3-state Potts model on the triangular lattice, with J₁, J₃ and J₄

The infinite triangular lattice consists of the integer points (x, y), with metric R² = x² + xy + y². Each site has one of 3 colours s, and H = Σ J δ(sᵢ, sⱼ), counting each pair once, with couplings labelled by symmetry class.

class | R² | example | pairs per site
1 | 1 | (0,0) to (1,0) | 3
3 | 4 | (0,0) to (2,0) | 3
4 | 7 | (0,0) to (2,1) | 6

Bound the ground-state energy per site, E₀, for (J₁, J₃, J₄) = (4, −1, 2), (4, −3, 1), (−3, 1, 1) and (−5, 1, 1).

With spatial averages P = ⟨δ(sᵢ, sⱼ)⟩, the energy per site is E = 3J₁P₁ + 3J₃P₃ + 6J₄P₄. An inequality that holds in every state of a small cluster can be averaged over all the cluster's symmetry images. That makes it a linear constraint on these moments in any configuration, periodic or not. Below, a, b, c, … are the values on a cluster's sites, in order, and brackets give the classes of their pairs. Each step adds a constraint that the last optimum violates, and minimizes E again. The steps were picked from a wider search, with the final certificate known.

For (4, −1, 2), E = 12P₁ − 3P₃ + 12P₄. Term by term, E ≥ −3 at the moments (P₁, P₃, P₄) = (0, 1, 0).
On the 5-site cluster a (1,−1), b (0,0), c (1,0), d (2,0), e (0,1) [ab, ac, bc, be, cd, ce in class 1; ad, ae, de in a further class 2, with R² = 3; bd in 3], weights 2, 3, 2, −1, 2 give ⟨Σ N²⟩ = 22 + 48P₁ − 6P₃ ≥ 9+9+4, or L₁ = 8P₁ − P₃ ≥ 0. Here N is the total weight of the sites of one colour, and 3 integers with a given sum have the least Σ N² when as equal as possible. It was −1 at the last optimum; now linear programming gives E ≥ −3/2 at (1/8, 1, 0).
On the 5-site cluster a (1,−1), b (1,0), c (3,0), d (0,1), e (0,2) [ab, bd, de in 1; ad, be in 2; bc in 3; ac, ae, cd, ce in 4], weights 1, −1, 2, 1, 1 give ⟨Σ N²⟩ = 8 − 2P₁ − 4P₃ + 14P₄ ≥ 4+1+1, or L₂ = 1 − P₁ − 2P₃ + 7P₄ ≥ 0. It was −9/8; now E ≥ −12/17 at (1/17, 8/17, 0).
On a (1,−1), b (1,0), c (3,0), d (0,1), e (2,1), f (0,2) [ab, bd, ce, df in 1; ad, be, bf, ef in 2; bc, de in 3; ac, ae, af, cd, cf in 4], weights 1, −1, 2, 1, 1, 1 give ⟨Σ N²⟩ = 9 + 2P₁ − 2P₃ + 16P₄ ≥ 4+4+1, or L₃ = P₁ − P₃ + 8P₄ ≥ 0. It was −7/17; now E ≥ −4/29 at (8/87, 64/87, 7/87).
On a (0,0), b (1,0), c (2,0), d (−1,1), e (0,1), f (0,2) [ab, ad, ae, bc, be, de, ef in 1; bd, bf, ce, df in 2; ac, af, cf in 3; cd in 4], weights 1, 1, 1, 1, 1, −1 give ⟨Σ N²⟩ = 6 + 10P₁ − 2P₃ + 2P₄ ≥ 4+1+1, or L₄ = 5P₁ − P₃ + P₄ ≥ 0. It was −17/87; now E ≥ 0 at (0, 0, 0).
The certificate is E = (3/4)L₃ + (9/4)L₄ + (15/4)P₄, in which no term is negative. From above, a search of periodic cells suggests colour 1 where x − y ≡ 0 mod 3; colour 2 for 1; otherwise colour 3 (3-site √3×√3 cell). Per cell 0 of 9, 0 of 9 and 0 of 18 pairs are alike, which matches the optimum, so E₀ = 0.
Relative to the ordering energy (a uniformly random configuration’s energy minus this one’s), 7, the gap went 43%, 21%, 10%, 2.0%, 0, and dropping one constraint reopens it to 3.9% (L₃) or 2.0% (L₄). The simpler choice of colour 1 everywhere has moments (1, 1, 1), so the certificate's nonzero terms are L₃ = 8, L₄ = 5 and P₄ = 1, and it lies (3/4)·8 + (9/4)·5 + (15/4)·1 = 21 above the lower bound.

For (4, −3, 1), E = 12P₁ − 9P₃ + 6P₄. With L₁ to L₄, E ≥ −6 at (1/6, 1, 1/6).
The certificate is E + 6 = (1/2)L₂ + (5/2)L₄ + (11/2)(1 − P₃). Take colour 1 at (0,0); colour 2 at (1,0); otherwise colour 3, with periods (2,0), (0,2) (4-site 2×2 cell). Per cell 2 of 12, 12 of 12 and 4 of 24 pairs are alike, which matches the optimum, so E₀ = −6.
Relative to the ordering energy, 3 + 6 = 9, dropping one constraint reopens the gap to 2.6% (L₂) or 6.0% (L₄). For general couplings the multipliers are (10J₄ − J₁)/12 on L₂, (7J₁ + 2J₄)/12 on L₄ and (−5J₁ − 36J₃ − 22J₄)/12 on (1 − P₃). Varying J₄ alone, the proof holds for 2/5 ≤ J₄ ≤ 4.

For (−3, 1, 1), E = −9P₁ + 3P₃ + 6P₄. With L₁ to L₄, E ≥ −9 at (1, 0, 0).
On (0,0), (1,0), (2,0) [ab, bc in 1; ac in 3], weights 1, −1, 1 give ⟨Σ N²⟩ = 3 − 4P₁ + 2P₃ ≥ 1, or L₅ = 1 − 2P₁ + P₃ ≥ 0. It was −1; now E ≥ −24/5 at (3/5, 1/5, 0).
On a (1,0), b (3,0), c (0,1), d (1,1), e (0,2), f (2,2) [ac, ad, cd, ce, de in 1; ae, bd, bf, df in 2; ab, ef in 3; af, bc, be, cf in 4], weights 1, 1, 1, −1, 1, 1 give ⟨Σ N²⟩ = 6 − 2P₁ + 4P₃ + 8P₄ ≥ 4+1+1, or L₆ = −P₁ + 2P₃ + 4P₄ ≥ 0. It was −1/5; now E ≥ −195/41 at (26/41, 11/41, 1/41).
On a (0,−1), b (1,−1), c (2,−1), d (−1,0), e (0,0), f (1,0), g (2,0), k (−1,1), l (0,1), m (1,1), o (−1,2), p (0,2), with [ab] for δ(a, b), add these lines, whose means follow the arrows:
  −([ef] + [el] + [fl]) − 4([ae] + [cf] + [de] + [fg] + [lo] + [lp]) − 5([be] + [bf] + [ek] + [fm] + [kl] + [lm]) → −57P₁
  4([ac] + [bk] + [bm] + [do] + [gp] + [km]) − ([al] + [cl] + [df] + [eg] + [ep] + [fo]) → 18P₃
  4([ag] + [am] + [ao] + [bo] + [bp] + [cd] + [ck] + [cp] + [dm] + [dp] + [gk] + [go]) → 48P₄
  4([ak] + [bd] + [bg] + [cm] + [kp] + [mo]) − 2([bl] + [em] + [fk]) − 3([af] + [ce] + [dl] + [eo] + [fp] + [gl]) → 0, in class 2
Over 3¹² states the least sum is −27, so L₇ = 9 − 19P₁ + 6P₃ + 16P₄ ≥ 0. It was −43/41; now E ≥ −138/31 at (27/31, 23/31, 6/31).
On (0,0), (0,1), (2,1) [ab in 1; bc in 3; ac in 4], weights 1, −1, 1 give ⟨Σ N²⟩ = 3 − 2P₁ − 2P₃ + 2P₄ ≥ 1, or L₈ = 1 − P₁ − P₃ + P₄ ≥ 0. It was −13/31; now E ≥ −180/41 at (29/41, 17/41, 5/41).
On a cluster of 9 sites, optimized weights (not listed), checked on all 3⁹ states, give L₉ = 36 − 61P₁ − 9P₃ + 50P₄ ≥ 0. It was −196/41; now E ≥ −1992/457 at (285/457, 113/457, 39/457).
The certificate is E + 1992/457 = (426/457)L₅ + (162/457)L₇ + (3/457)L₉. Take colour 1 where 4x − y ≡ 0, 1, 2, 5, 6, 17, 18 mod 21; colour 2 for 3, 4, 7, 8, 9, 12, 13; otherwise colour 3 (21-site √21×√21 cell). Per cell 36 of 63, 9 of 63 and 9 of 126 pairs are alike, and the moments are (4/7, 1/7, 1/14), so −1992/457 ≤ E₀ ≤ −30/7. The gap, (162/457)·(1/7) + (3/457)·(24/7) = 234/3199, comes from L₇ = 1/7 and L₉ = 24/7. The search did not close it.
Relative to the ordering energy, 30/7, the gap went 110%, 12%, 11%, 3.9%, 2.4%, 1.7%, and dropping one constraint widens it to 23% (L₅), 5.2% (L₇) or 2.4% (L₉). The simpler choice of colour 1 where y ≡ 0, 1 mod 6; colour 2 for 4, 5; otherwise colour 3 (6-site cell) has moments (2/3, 1/3, 1/6), so the certificate's nonzero terms are L₇ = 1 and L₉ = 2/3, and it lies (162/457)·1 + (3/457)·(2/3) = 164/457 above the lower bound.

For (−5, 1, 1), E = −15P₁ + 3P₃ + 6P₄. With L₁ to L₉, E ≥ −3702/457 at (285/457, 113/457, 39/457).
The certificate is E + 3702/457 = (1758/457)L₅ + (12/457)L₇ + (51/457)L₉. Take colour 1 where y ≡ 0, 1 mod 6; colour 2 for 4, 5; otherwise colour 3 (6-site cell). Per cell 12 of 18, 6 of 18 and 6 of 36 pairs are alike, and the moments are (2/3, 1/3, 1/6), so −3702/457 ≤ E₀ ≤ −8. The gap, (12/457)·1 + (51/457)·(2/3) = 46/457, comes from L₇ = 1 and L₉ = 2/3. The search did not close it.
Relative to the ordering energy, −2 + 8 = 6, the gap is 1.7%, and dropping one constraint widens it to 54% (L₅), 1.9% (L₇) or 11% (L₉). The simpler choice of colour 1 everywhere has moments (1, 1, 1), so the certificate's nonzero terms are L₇ = 12 and L₉ = 16, and it lies (12/457)·12 + (51/457)·16 = 960/457 above the lower bound.

The searches whose results were kept took 1 s.